The order of the low levels of LiHeH⁴⁺ (isosceles triangle with apex angle 120°, R = 2 bohr)

Two electrons move in the continuum around fixed nuclei: He and H are each a distance R from Li, at an angle of 120°, where R = 2. In atomic units Ĥ = h₁ + h₂ + 1/r₁₂, with h = −∇²/2 − 2/r_He − 3/r_Li − 1/r_H. Energies omit the nuclear repulsion, 3/2 + 6/2 + 2/3.464 ≈ 5.077. The point group is Cs, with He at (1.53, 0, 0), Li at (−0.44, −0.38, 0) and H at (−1.75, 1.13, 0). Levels are numbered 1¹A′, 2¹A′, … in each sector. How much of their order can be proved?

Bounds are rounded outwards (lower ones down, upper ones up). Gaps come from the printed numbers.

The states of h below −1.19 are counted by the eigenvalues above 1 of its Birman–Schwinger kernel. Expanding that in 1518 Sturmians, with a bound on the rest, shows that eigenvalue number 17 is at most 0.985, so there are only 16: 12×a′ + 4×a″. Gaussian orbitals |i⟩ approximate those, and 6×a′ + 2×a″ more allow for correlation. Bounds on their residuals prove h ≥ Σ eᵢ|i⟩⟨i| − 1.19(1 − P), where P projects on all 24. These are the main ones used below, with their radius about the centre of charge, their mean inverse distance from each kind of centre (which shows where they sit) and their e:

orbital | √⟨r²⟩ | ⟨1/r_He⟩ | ⟨1/r_Li⟩ | ⟨1/r_H⟩ | e
1a′ | 0.801 | 0.51 | 2.99 | 0.50 | −6.013
2a′ | 1.59 | 1.96 | 0.59 | 0.31 | −3.835
3a′ | 1.76 | 0.40 | 0.78 | 0.95 | −2.726
1a″ | 1.61 | 0.51 | 0.81 | 0.43 | −2.481
4a′ | 1.8 | 0.61 | 0.80 | 0.52 | −2.365
5a′ | 1.9 | 0.71 | 0.85 | 0.37 | −2.257

Without repulsion a configuration has its bare energy, the sum of its e. A state with an electron outside P is only known to lie above −6.013 − 1.19 = −7.203, a ceiling on every bound from these orbitals. Bazley's projection restores part of the repulsion: by Cauchy–Schwarz, 1/r₁₂ is at least the operator that is (Q r₁₂ Q)⁻¹ on a set Q of configurations and 0 elsewhere, so that replacement lowers every level. Here Q holds all 576 products, and the true Ĥ in the same space gives upper bounds (14 s). Each gap is relative to the level's distance below the one-electron ion at −6.007.

level | leading configuration (uncertified) | its bare energy | lower | upper | gap
1¹A′ | (1a′)² 95% | −6.013 − 6.013 = −12.026 | −10.467 | −10.302 | 3.8%
1³A′ | 1a′ 2a′ over 99% | −6.013 − 3.835 = −9.848 | −9.320 | −9.295 | 0.76%
2¹A′ | 1a′ 2a′ 96% | −6.013 − 3.835 = −9.848 | −9.283 | −9.241 | 1.3%
2³A′ | 1a′ 3a′ 96% | −6.013 − 2.726 = −8.739 | −8.123 | −8.102 | 1.0%
3¹A′ | 1a′ 3a′ 92% | −6.013 − 2.726 = −8.739 | −8.068 | −8.028 | 2.0%
1³A″ | 1a′ 1a″ 94% | −6.013 − 2.481 = −8.494 | −7.837 | −7.813 | 1.3%
1¹A″ | 1a′ 1a″ 89% | −6.013 − 2.481 = −8.494 | −7.791 | −7.752 | 2.2%
3³A′ | 1a′ 4a′ 81% | −6.013 − 2.365 = −8.378 | −7.741 | −7.715 | 1.5%
4¹A′ | 1a′ 4a′ 74% | −6.013 − 2.365 = −8.378 | −7.698 | −7.661 | 2.2%
4³A′ | 1a′ 5a′ 85% | −6.013 − 2.257 = −8.270 | −7.662 | −7.620 | 2.6%
5¹A′ | 1a′ 5a′ 76% | −6.013 − 2.257 = −8.270 | −7.590 | −7.505 | 5.7%

The same calculation puts every other level at −7.425 or above, so exactly 6·1 + 5·3 = 21 states lie lower, counting each level's spin and spatial degeneracy. The proved order is 1¹A′ < 1³A′ < 2¹A′ < 2³A′ < 3¹A′ < 1³A″ < 1¹A″ < 3³A′ < {4¹A′, 4³A′} < 5¹A′, with overlapping enclosures in braces.

Separate Temple–Lehmann bounds with correlated Gaussians narrow 1¹A′ to [−10.3148286, −10.3147939], 1³A′ to [−9.2963659, −9.2963146] and 1³A″ to [−7.81921, −7.81733].

Where one configuration makes up at least half of both a triplet and a singlet of the same symmetry, the best of these enclosures test Hund's rule. The means are those of the pure configuration in each spin:

configuration | levels | ⟨r₁₂⟩ | ⟨1/r₁₂⟩ | singlet − triplet | lower level
1a′ 2a′ | 1³A′, 2¹A′ | 2.00, 1.96 | 0.548, 0.600 | [0.0133146, 0.0553659] | triplet
1a′ 3a′ | 2³A′, 3¹A′ | 1.75, 1.67 | 0.671, 0.786 | [0.034, 0.095] | triplet
1a′ 1a″ | 1³A″, 1¹A″ | 1.64, 1.54 | 0.727, 0.848 | [0.02633, 0.06721] | triplet
1a′ 4a′ | 3³A′, 4¹A′ | 1.70, 1.61 | 0.713, 0.837 | [0.017, 0.080] | triplet
1a′ 5a′ | 4³A′, 5¹A′ | 1.83, 1.78 | 0.654, 0.806 | [0.030, 0.157] | triplet